Two fermions and an impurity in a one-dimensional trap

Two identical fermions A of mass 3 and an atom B of mass 2 move on a continuous line, each in a harmonic trap with ħ = ω = 1. Pairs repel by gδ(x − x′), with g(AB) = 10. E is the lowest level of even parity of the internal motion, without the centre of mass's ½.

Bounds are rounded outwards (lower ones down, upper ones up). Gaps come from the printed numbers.

In mass-scaled coordinates this is a plane oscillator, where a pair of reduced mass μ makes a δ line of strength γ = g√μ: 10√(6/5) = 10.954 for AB. Each ordering fills a wedge of angle φ, with cos²φ = (3/2) × (6/5)/3² = 1/5 (63.435°) for AAB and cos²φ = (6/5) × (6/5)/2² = 9/25 (53.130°) for ABA. Free levels are 3, 5, 5, 7, 7, 7, 9, 9, …, and hard cores on all three pairs give 1 + 180°/63.435° in AAB, so 3 ≤ E ≤ 3.838.

In the free state with (1, 1) quanta along and across AA, √π V = 2 × 10.954 × 12/25 ≈ 10.516, so first order estimates 3 + 10.516/√π = 8.933, beyond even the hard-core value.

Weinstein weakens each line by letting it act on only n Hermite modes. With G their free resolvent, each negative eigenvalue of 1/γ + G(ε) is a level lifted above ε. Take ε = 3.4 and the mode exp(−x²/2), which leaves 2.9 for the motion across. On one line G = Γ(−1.2)/2Γ(−0.7) = −0.5675. Between lines √π G = Σⱼ C(2j, j) 4⁻ʲ cos²ʲφ/(2j + 1 − ε):
AB and the other AB: −1/2.4 − (9/50)/0.4 + (243/5000)/1.6 + 0.0146/3.6 + 0.00459/5.6 + …, so the whole series gives G = −0.4689.
On the normalized difference of the AB modes, 1/γ + G = 0.0913 − 0.5675 + 0.4689 ≈ −0.0073. Of one free level under 3.4, none can stay, so E ≥ 3.4. At 3.45, 0.048 lifts zero of one, too few.

Rayleigh–Ritz with polynomials in each wedge's polar coordinates gives upper bounds. Gaps are relative to the shift from 3, about 0.761.
n | trial functions | lower | upper | gap | time
1 | hard cores | 3.40 | 3.84 | 58% | 20 ms
2 | 10 | 3.760 | 3.830 | 9.2% | 30 ms
4 | 36 | 3.760776 | 3.760819 | 0.0057% | 30 ms
8 | 78 | 3.7607930 | 3.7607946 | 0.00021% | 40 ms
16 | 170 | 3.76079427 | 3.76079443 | 2.1×10⁻⁵% | 80 ms
So 3.76079427 ≤ E ≤ 3.76079443.

The same methods enclose the other low levels of this symmetry.
level | free | bounds (lower at n = 8) | all cores hard
second | 5 | [5.746314, 5.746322] | 3 + 180°/63.435° ≈ 5.838 in AAB
third | 5 | [6.549091, 6.549092] | 1 + 360°/63.435° ≈ 6.675 in AAB
fourth | 7 | [7.530594, 7.530595] | 1 + 360°/53.130° ≈ 7.776 in ABA
fifth | 7 | [7.733942, 7.733965] | 5 + 180°/63.435° ≈ 7.838 in AAB
sixth | 7 | [8.533670, 8.533673] | 3 + 360°/63.435° ≈ 8.675 in AAB

Scaling all couplings:
g(AB) | lower at n = 16 | upper
1 | 3.3769187 | 3.3769188
5 | 3.6923434 | 3.6923436
20 | 3.7981682 | 3.7981685
100 | 3.8295212 | 3.8295215